The low levels of Li₄H₂¹³⁺ as a piece of the face-centred cubic lattice

Nuclei 1–6, of charges 3, 3, 1, 1, 3, 3, are fixed at (0,1,0), (1,0,0), (1,1,1), (2,2,1), (2,3,2) and (3,2,2), in units of 0.5/√2. An electron in ℝ³, at distances r₁, …, r₆ from them, has H = −½Δ − 3/r₁ − 3/r₂ − 1/r₃ − 1/r₄ − 3/r₅ − 3/r₆ in atomic units. Which levels lie below −10.58, and in what order?

Bounds are rounded outwards (lower ones down, upper ones up). Gaps come from the printed bounds.

The point group C₂h makes the sites within {1,2,5,6} and {3,4} equivalent. Its 4 symmetry sectors are named here by a function that belongs to each, about the centroid, (s) being the invariant one. The second level of (s) is called 2(s). One s orbital on each of the 6 sites spans 2×(s), 2×(z), (x−y) and (x²−y²), and the 18 p orbitals span 5×(s), 5×(z), 4×(x−y) and 4×(x²−y²).

The table gives the distances Rᵢⱼ and, from their unrounded values, the potential of the other charges Zⱼ and ⟨H⟩ (rounded up) in each nucleus's own 1s orbital.
site | to 1 | to 2 | to 3 | to 4 | to 5 | to 6 | Σ Zⱼ/Rᵢⱼ | 1s energy
1 | 0 | 0.5 | 0.5 | 0.866 | 1.22 | 1.32 | 13.9 | −17.3
3 | 0.5 | 0.5 | 0 | 0.5 | 0.866 | 0.866 | 20.9 | −11.4

By Birman–Schwinger, the levels below −(4.6)²/2 are as many as the eigenvalues above 4.6 of Σ ZᵢPᵢₙ/n, where Zᵢ is site i's charge and Pᵢₙ projects on its shell n of Sturmians (hydrogen orbitals with exponent 4.6) in the inner product of −½Δ + 10.58. Past shell N, replacing 1/n by 0 can only lower that count, and by 1/(N+1) only raise it. The larger count is finite once 14/(N+1) < 4.6, from N = 3 on. Interval arithmetic gives these numbers of levels in each sector, and of states in all:
N | (s) | (z) | (x−y) | (x²−y²) | states | time
2 | ≥1 | ≥1 | ≥0 | ≥0 | ≥2 | 10 ms
3 | 1–4 | 1–3 | 0–1 | 0–1 | 2–9 | 40 ms
4 | 1–2 | 2 | 1 | 0–1 | 4–6 | 50 ms
6 | 2 | 2 | 1 | 1 | 6 | 0.1 s
So exactly 6 states, not counting spin, lie below −10.58.

Moving the exponent from 4.6 until a count changes encloses each level E.
level | N=4 (0.2 s) | N=8 (0.7 s) | N=12 (7.4 s) | functions | last gap/(−E)
1(s) | [−21.1, −18.8] | [−20.46, −20.27] | [−20.416, −20.362] | 1014 | 0.3%
2(s) | [−13.7, −9.5] | [−12.83, −12.55] | [−12.766, −12.701] | 1014 | 0.5%
1(z) | [−20, −16] | [−19.02, −18.72] | [−18.948, −18.861] | 1014 | 0.5%
2(z) | [−12.2, −11.1] | [−11.986, −11.944] | [−11.9791, −11.9728] | 1014 | 0.05%
1(x−y) | [−14.8, −12.0] | [−13.72, −13.41] | [−13.644, −13.561] | 936 | 0.6%
1(x²−y²) | [−14.0, −8.7] | [−12.27, −11.69] | [−12.13, −11.97] | 936 | 1%
Of 13 pairs of levels in different sectors, these columns order 6, 12 and 12. N = 12 proves 1(s) < 1(z) < 1(x−y) < 2(s) < (1(x²−y²), 2(z), overlapping).

The counts are also what Lehmann's method needs. If (H−λ)(H+10.58) is negative on the span of m independent trial functions of a sector, the top m of its counted levels lie above λ. With Ritz's upper bounds, even-tempered s, p, d and f Gaussians of that symmetry give
1(z) in [−18.91496, −18.91481] and 2(z) in [−11.97801, −11.97753] (259 functions, 24 s);
1(x²−y²) in [−12.07405, −12.07369] (197 functions, 23 s).
Taking the better of each pair of bounds, 1(s) < 1(z) < 1(x−y) < 2(s) < 1(x²−y²) < 2(z).

The first excitation, to 1(z), costs between 1.44 and 1.51.

With all lengths times 2, N = 12 gives 1(s) in [−12.49, −12.28], 1(z) in [−12.39, −12.15], 1(x−y) in [−10.42, −10.01], 2(s) in [−9.389, −9.298], 1(x²−y²) in [−10.36, −9.93] and 2(z) in [−7.941, −7.910]. So on the way 2(s) crosses 1(x²−y²).